Two qubits with YY coupling, and two modes with bond and transverse coupling

With Pauli matrices X, Y, Z and untruncated oscillators a and b, in units of a's quantum,
H = 0.25(Z₁ + Z₂) − 0.5Y₁Y₂ + a†a + 2b†b + 0.4Y₁Y₂(a + a†) + 0.4X₁(b + b†).
Bound the ground energy E from below, by sums of squares and by constraints on the ground state's moments.

Bounds are rounded outwards (lower ones down, upper ones up). Gaps and percentages come from the printed numbers, unless stated otherwise.

H is real and commutes with Z₁Z₂(−1)^(b†b). A Ritz state with up to 6 quanta gives E ≤ −0.87311522, which is S ≈ 0.166 below the uncoupled level at −0.707. Dropping the squares A†A with A = 0.4Y₁Y₂ + a and 2A†A with A = 0.2X₁ + b leaves −0.24 + 0.25(Z₁ + Z₂) − 0.5Y₁Y₂, so E ≥ −0.9472, a gap of 0.45 S.

Any other squares A†A may be dropped too, if what remains acts on the qubits alone. Letting A combine a, a†, b, b† and qubit operators of the same symmetry gives −0.8815, closing 89% of that gap. Further terms in A, the best pair first, with the runners-up in brackets:
X₂b and X₂b†: −0.8757, 97% closed (in their place, the pair with X₂a would reach about −0.8757 and that with iZ₁Y₂b −0.8757).
Y₁Y₂a and Y₁Y₂a†: −0.8747, 98% closed (in their place, the pair with Z₂a would reach about −0.8748 and that with Z₁a −0.8750).
Z₂a and Z₂a†: −0.87389, 99% closed (in their place, the pair with Z₁a would reach about −0.87392 and that with iX₁Y₂a −0.87396).
iZ₁Y₂b and iZ₁Y₂b†: −0.87326, 99.8% closed (in their place, the pair with Z₁X₂b would reach about −0.87358 and that with iY₁Z₂b −0.87360).

Pruned and rounded, such a certificate is H = R + Σ Qᵢⱼvᵢ†vⱼ, with Q positive semidefinite and given by its lower triangle:
v = (Z₁, X₁X₂, iX₁Y₂, Y₁Y₂, a, a†, X₂b, X₂b†),
Q = [0.195; −0.097, 0.139; 0.25, −0.125, 0.341; 0.055, 0, 0.125, 0.191; −0.051, 0.04, 0.067, 0.382, 0.983; 0.051, −0.04, 0.067, 0.018, 0, 0.017; −0.02, 0.405, −0.038, 0.044, −0.006, −0.079, 1.988; 0.02, −0.005, 0.038, 0.044, 0.079, 0.006, 0, 0.011].
v = (b),
Q = [0.001].
Expanding reproduces H's terms with oscillators, for example:
X₁b: 0.405 − 0.005 = 0.4
Y₁Y₂a: 0.382 + 0.018 = 0.4
a†a: 0.983 + 0.017 = 1
b†b: 1.988 + 0.011 + 0.001 = 2
Z₁a: −0.051 + 0.051 = 0
X₁X₂a: 0.04 − 0.04 = 0
iX₁Y₂a: −0.067 + 0.067 = 0
X₁Z₂b: 0.038 − 0.038 = 0
iY₁Z₂b: −0.044 + 0.044 = 0
Z₁X₂b: −0.02 + 0.02 = 0
What remains is R = −0.894, so E ≥ −0.894. This short version closes 72% of the first gap.

Allowing every A that is linear in the oscillators is the same as minimizing ⟨H⟩ over moments of degree 2 with all ⟨A†A⟩ ≥ 0, and gives −0.873136. An eigenstate also has ⟨[H, O]⟩ = 0, which that optimum violates. Of the most violated cases, these four gain most, with shares from unrounded bounds:
[H, X₁X₂a²] = 0.8Z₁Z₂a − 2X₁X₂a² + 0.5i(X₁Y₂a² + Y₁X₂a²) has the mean −0.0015. Imposed alone, it closes 1.9% of what is left.
[H, Z₂a] = 0.4iY₁X₂ − Z₂a − iY₁X₂a + 0.8i(Y₁X₂a² + Y₁X₂a†a) has the mean −8.3e-4. Imposed alone, it closes 1.5% of what is left.
[H, X₁Z₂ab] = −0.4Z₂a − 0.4Z₁X₂b − 3X₁Z₂ab + 0.5iY₁Z₂ab has the mean 9.1e-4. Imposed alone, it closes 1.1% of what is left.
[H, Z₁a] = 0.4iX₁Y₂ − Z₁a − iX₁Y₂a − 0.8i(Y₁ab + Y₁b†a) + 0.8i(X₁Y₂a² + X₁Y₂a†a) has the mean −5.9e-4. Imposed alone, it closes under 1% of what is left.
A ground state has ⟨O†[H, O]⟩ ≥ 0 as well, since O cannot lower its energy. The cases that limit the fourth moments are
O = a²: ⟨0.8Y₁Y₂a†²a + 2a†²a²⟩ ≤ 0.
O = ab: ⟨0.4X₁a†b†a + 0.4Y₁Y₂a†b†b + 3a†b†ab⟩ ≤ 0.
O = b²: ⟨0.8X₁b†²b + 4b†²b²⟩ ≤ 0.

In the table O runs over the products whose commutator fits the degree, and ⟨Oᵢ†[H, Oⱼ]⟩ is a positive matrix.
constraints | moments | lower bound | gap/S | time
degree 2: squares | 65 | −0.873136 | 1.3e-4 | 20 ms
and [H, O] | 65 | −0.873127 | 7.1e-5 | 30 ms
and O†[H, O] | 65 | −0.8731208 | 3.4e-5 | 80 ms
degree 4: squares alone | 291 | −0.873136 | 1.3e-4 | 0.3 s
and O†[H, O] for O = a², ab, b² | 291 | −0.87311545 | 1.4e-6 | 0.3 s
and [H, O] | 291 | −0.87311531 | 5.4e-7 | 0.3 s
and O†[H, O] | 291 | −0.87311524* | 1.2e-7 | 0.9 s
*Proved, but the solver was too inaccurate to tell whether these constraints give more.
Squares of degree 4 alone gain nothing, as their quartic terms cannot cancel. The solver's residuals are bounded with the ground state's ‖aᵏψ‖ ≤ 0.4ᵏ and ‖bᵏψ‖ ≤ 0.2ᵏ, which follow from taking those powers for O. Maximizing ⟨H⟩ under the last row's constraints gives E ≤ −0.8731152 with no trial state.

With ⟨H⟩ held below the Ritz bound, the sixth row encloses these moments of the equal mixture of ground states:
moment | first row's optimum (uncertified) | proved
⟨Z₁⟩ | −0.586 | [−0.5861, −0.5860]
⟨Z₂⟩ | −0.612 | [−0.6119, −0.6118]
⟨Y₁Y₂⟩ | 0.749 | [0.7494, 0.7495]
⟨X₁b⟩ | −0.121 | [−0.1214, −0.1213]
⟨Y₁Y₂a⟩ | −0.293 | [−0.2930, −0.2929]
⟨a²⟩ | 0.117 | [0.1171, 0.1172]
⟨a†a⟩ | 0.101 | [0.1013, 0.1014]
⟨b†b⟩ | 0.016 | [0.0156, 0.0157]